Randomly cut springs in a harmonic kagome lattice: the zero-point energy

Atoms of mass 1 on an infinite kagome lattice move in two dimensions. A spring along the unit vector d costs ½K(d·(x_i − x_j))², with K = 3 to first neighbours (2 springs per atom) and K = 1 to second neighbours (2 springs per atom). Independently, with probability 1/2, each spring is removed.
Bound the quantum ground-state energy per atom, e, with ħ = 1.

Bounds and ranges, including those in percent, are rounded outwards (lower ends down, upper ends up). Gaps and other percentages come from the printed bounds.

Let ξ = 1 or 0 be the factor on a spring's stiffness, so that ξ_k = ⟨ξᵏ⟩ = 1/2 for every k ≥ 1. With D the force-constant matrix in mass-weighted coordinates, e = ½ tr √D per atom. This is 2.66431 to 2.66465 if every ξ = 1, and 0 if every ξ = 0. It is jointly concave in the ξ's and, as a trace norm, jointly convex in their square roots. By Jensen's inequality, the uniform crystal with ξ = 1/2 gives e ≤ 1.885, and that with ξ = 1/4 = ⟨√ξ⟩² gives e ≥ 1.332. The latter is also the energy of two pure domains, up to rounding.

At most μ₀ = 2 modes per atom can have ω > 0. The moments μ_k = tr Dᵏ per atom are sums over closed walks on the springs. Staying on one has the weight K(1/m_i + 1/m_j), and stepping to another at the same atom ±K/m times the cosine of their angle. Using one spring j times brings a factor ξ_j:
μ₁ = 16ξ₁ = 8
μ₂ = 80ξ₂ + 96ξ₁² = 64
μ₃ = 448ξ₃ + 1440ξ₁ξ₂ + (715/2)ξ₁³ = 10059/16
μ₄ = 2624ξ₄ + 10752ξ₁ξ₃ + 5250ξ₂² + 12112ξ₁²ξ₂ + 382ξ₁⁴ = 54803/8

Now 2e sums ω over the modes, and μ_k sums ω²ᵏ. By Hölder's inequality, e ≤ ½√(μ₀μ₁) ≤ 2.000 and e ≥ ½√(μ₁³/μ₂) ≥ 1.414. Polynomials that are nonnegative for ω ≥ 0 and have no odd power beyond ω, summed over the modes, do better:
(ω − 1.5)²(ω − 3)²(ω² + 9ω + 24.75) = ω⁶ − 27ω⁴ + 379.6875ω² − 820.125ω + 501.1875 ≥ 0, so 1640.25e ≤ 501.1875μ₀ + 379.6875μ₁ − 27μ₂ + μ₃, or e ≤ 1.793.
ω(ω − 2)²(ω − 4)²(11ω³ + 132ω² + 556ω + 864) = 11ω⁸ − 456ω⁶ + 6576ω⁴ − 47360ω² + 55296ω ≥ 0, so 110592e ≥ 47360μ₁ − 6576μ₂ + 456μ₃ − 11μ₄, or e ≥ 1.531.

Such polynomials with n double roots need the moments up to μ_2n, and the best roots are Gauss nodes. The moments are exact, from an expansion in the fluctuations of ξ with the listed number of terms.
n | μ_2n/μ_(2n−1) | terms | e ≥ | e ≤ | gap/upper bound | seconds from n − 1 to n
2 | 10.9 | 2646 | 1.567 | 1.781 | 12% | 0.01
3 | 12.1 | 32182 | 1.619 | 1.733 | 6.6% | 0.1
4 | 12.9 | 384654 | 1.641 | 1.714 | 4.3% | 1
In all, 1.641 ≤ e ≤ 1.714.

The random mixture lies 23.1% to 28.7% above two pure domains. At other probabilities, with n = 3:
probability | μ₁ | μ₂ | e ≥ | e ≤ | excess over domains
0.1 | 14.4 | 149.76 | 2.468 | 2.512 | 2.9% to 4.8%
0.25 | 12 | 114 | 2.186 | 2.248 | 9.3% to 12.5%
0.75 | 4 | 26 | 0.8945 | 0.9187 | 34.2% to 38.0%
0.9 | 1.6 | 8.96 | 0.37612 | 0.37907 | 41.1% to 42.3%